Delsarte–Yudin and Cohn–Woo three-point bounds for 57 particles on the sphere S⁵ with the logarithmic repulsion −ln r

N = 57 classical particles lie on the unit sphere in ℝ⁶, and r is the chord between two. The energy E sums −ln r over all 1596 pairs, and E₀ is its minimum.

Bounds are rounded outwards (lower ones down, upper ones up). The percentages that pairs and triples leave or close come from the printed bounds, and shares of the slack are rounded so that they add up.

With t = x·y = 1 − r²/2, a pair has f(t) = −½ ln(2 − 2t). The zonal polynomials of S⁵ are P₁ = t, P₂ = (6t² − 1)/5, P₃ = (8t³ − 3t)/5, P₄ = (80t⁴ − 48t² + 3)/35, P₅ = (24t⁵ − 20t³ + 3t)/7, P₆ = (112t⁶ − 120t⁴ + 30t² − 1)/21, … By the addition theorem, each structure factor S_k = 1 + (2/57) Σ_pairs P_k(t) is a sum of squares. For h = Σ c_k P_k,
E = 1624.5 c₀ − 28.5 h(1) + Σ_pairs (f − h) + 28.5 Σ_(k≥1) c_k S_k,
so E₀ ≥ 1624.5 c₀ − 28.5 h(1) if h ≤ f and c₁, c₂, … ≥ 0.

Where should h touch f? The uniform moments are ⟨t^j⟩ = 0, 1/6, 0, 1/16, 0, 1/32, … If S₁ to S_m vanished, a particle's 56 partners would have Σ t^j = 57⟨t^j⟩ − 1 = −1, 17/2, −1, 41/16, −1, 25/32, … up to j = m. Rule m, the Gauss or Radau quadrature for these sums, puts w partners at each root t of a polynomial. As f's derivatives are nonnegative, its Hermite interpolant there is an h ≤ f. Each has c_k ≥ 0, and proves E₀ ≥ 28.5 Σ w f. The last column is the rule's own 1 + Σ w P_(m+1)(t), which no real configuration can make negative. All entries are calculated from the unrounded t and w.
m | polynomial | t (w) | f(t) | lower bound | S_(m+1)
1 | 56t + 1 | −0.018 (56) | −0.3554 | −567.3 | −10
2 | (t + 1)(22t − 3) | −1 (7.6), 3/22 (48.4) | −0.6931, −0.2733 | −527.1 | −10
3 | 20t² + 2t − 3 | −0.441 (25.7), 0.341 (30.3) | −0.5291, −0.1384 | −507.01 | −2.7
4 | (t + 1)(24t² − 2t − 3) | −1 (1.65), −0.314 (29.44), 0.398 (24.91) | −0.6931, −0.4832, −0.09310 | −504.17 | −1.7
5 | 16t³ + 8t² − 4t − 1 | −0.726 (6.46), −0.202 (27.8), 0.427 (21.74) | −0.6194, −0.4384, −0.06786 | −503.401 | 1.6
At m = 6, the rule has a root outside (−1, 1). Rule 5 has S₇ = 3.2, S₈ = 0.29, S₉ = −0.43, S₁₀ = 1.4, S₁₁ = 1.3. Imposing S_k ≥ 0 up to k = 20 gives −503.365.

For an explicit h of degree 5, round the nodes to −0.7, −0.7, −0.2, −0.2, 0.4, 0.4 (doubled where h is tangent). Calculated unrounded and shown to 6 decimals, f's divided differences are
order 0: −0.611888, −0.611888, −0.437734, −0.437734, −0.091161, −0.091161
order 1: 0.294118, 0.348307, 0.416667, 0.577623, 0.833333
order 2: 0.108378, 0.13672, 0.26826, 0.426184
order 3: 0.056684, 0.119582, 0.263207
order 4: 0.05718, 0.130569
order 5: 0.066717
h = −0.611888 + 0.294118(t + 0.7) + 0.108378(t + 0.7)² + 0.056684(t + 0.7)²(t + 0.2) + 0.05718(t + 0.7)²(t + 0.2)² + 0.066717(t + 0.7)²(t + 0.2)²(t − 0.4)
= −0.346747 + 0.498485t + 0.249122t² + 0.184293t³ + 0.150584t⁴ + 0.066717t⁵
= −0.295816 + 0.580105 P₁ + 0.282894 P₂ + 0.149932 P₃ + 0.06588 P₄ + 0.019459 P₅.
Here f − h = (t + 0.7)²(t + 0.2)²(t − 0.4)² f⁽⁶⁾(ξ)/720 ≥ 0, h(1) = 0.802454 and E₀ ≥ −503.43.

Could real particles follow rule 5? Call its shells A, B, C. The polynomials ℓ_a = Σ ℓ_ak P_k that are 1 on shell a and 0 on the others are 0.1332 − 0.3735 P₁ + 1.3784 P₂, 0.4352 − 0.9053 P₁ − 2.5276 P₂, 0.4316 + 1.2788 P₁ + 1.1492 P₂. Sums of their products would be uniform averages, so a pair in shell c, at t, would carry 57 Σ ℓ_ak ℓ_bk P_k(t)/n_k − ℓ_a(1)δ_bc − ℓ_b(1)δ_ac triangles with the other sides a and b, where n_k = 1, 6, 20 counts harmonics. The table uses the unrounded t and ℓ, and takes each triangle on one of its sides.
ab on c | Gram determinant | count
AA on A | −1.345 | 0.114
AB on A | −0.307 | −0.319
AC on A | 0.214 | 5.662
BB on A | 0.333 | 13.013
BC on A | 0.375 | 15.111
CC on A | −0.157 | 0.966
BB on B | 0.862 | 12.468
BC on B | 0.771 | 11.315
CC on B | 0.521 | 6.915
CC on C | 0.608 | 11.607
The count is negative for AB on A. The count is positive, although a negative determinant forbids the triangle, for AA on A and CC on A.

For three distinct particles x, y, z let u = x·y, v = x·z, p = y·z − uv and q = (1 − u²)(1 − v²). The zonal polynomials of the azimuths about x become Q₀ = 1, Q₁ = p, Q₂ = (5p² − q)/4, Q₃ = (7p³ − 3pq)/4, Q₄ = (21p⁴ − 14p²q + q²)/8, Q₅ = (33p⁵ − 30p³q + 5pq²)/8, … Averaged over triples, M_k[i, j] = 55⟨u^i v^j Q_k⟩ + ⟨u^(i+j) (1 − u²)^k⟩ is positive semidefinite, by the same addition theorem, and the Gram determinant requires q ≥ p². A semidefinite program adds this up to total degree D, and interval arithmetic verifies its bound.
D | moments | nearest shells t (w) with w > 0.06, uncertified | lower bound | seconds
10 | 66 | −0.76 (4.9), −0.39 (7.8), −0.15 (22), 0.43 (21.3) | −503.360 | 0.8
12 | 101 | …, −0.48 (5.5), −0.18 (24.4), 0.19 (1), 0.43 (20.2), 0.52 (0.7) | −503.335 | 0.9
14 | 146 | …, −0.57 (5.2), −0.28 (10.6), −0.13 (16.1), 0.34 (3.3), 0.44 (18.2) | −503.304 | 6.2
16 | 203 | …, −0.43 (6.9), −0.21 (14), −0.07 (9), 0.4 (14.4), 0.48 (6.8) | −503.272 | 28

The best of 1000 numerical descents has, numerically, 11 kinds of site, with t from −0.979 to 0.558. Its verified energy gives −503.272 ≤ E₀ ≤ −503.068. Random positions average −465.50, so the correlation energy (the amount that the upper bound saves) is 37.57. Pairs alone leave 0.79% of the correlation energy. Triples close 1.7% of that at D = 10, 10.1% at D = 12, 20.5% at D = 14 and 31.3% at D = 16, leaving 0.54%.

At D = 14 the gain over pairs (uncertified) falls to 88% without M₀, 34% without M₁, 32% without M₂, 46% without M₃, 94% without M₄ and 89% without M₅. It stays above 95% without q ≥ p². These tests don't cover the other constraints. At D = 16, S₁ to S₉ are 0, 0.00044, 0, 0.0023, 0.0069, 2.0, 2.3, 0.59, 0.19 in the relaxed optimum (where 0 means under 10⁻⁴) and 0, 3.0×10⁻⁵, 0.0016, 0.0020, 0.12, 2.2, 1.8, 0.74, 0.53 in the trial. On the trial, the certificate's slack comes from penalized triangles (39%), M₄ (15%), M₅ (11%), M₃ (11%), M₂ (10%) and smaller terms (14%). No pair's slack can exceed the gap, so interval bounds on it show that a ground state has every r ≥ 0.2.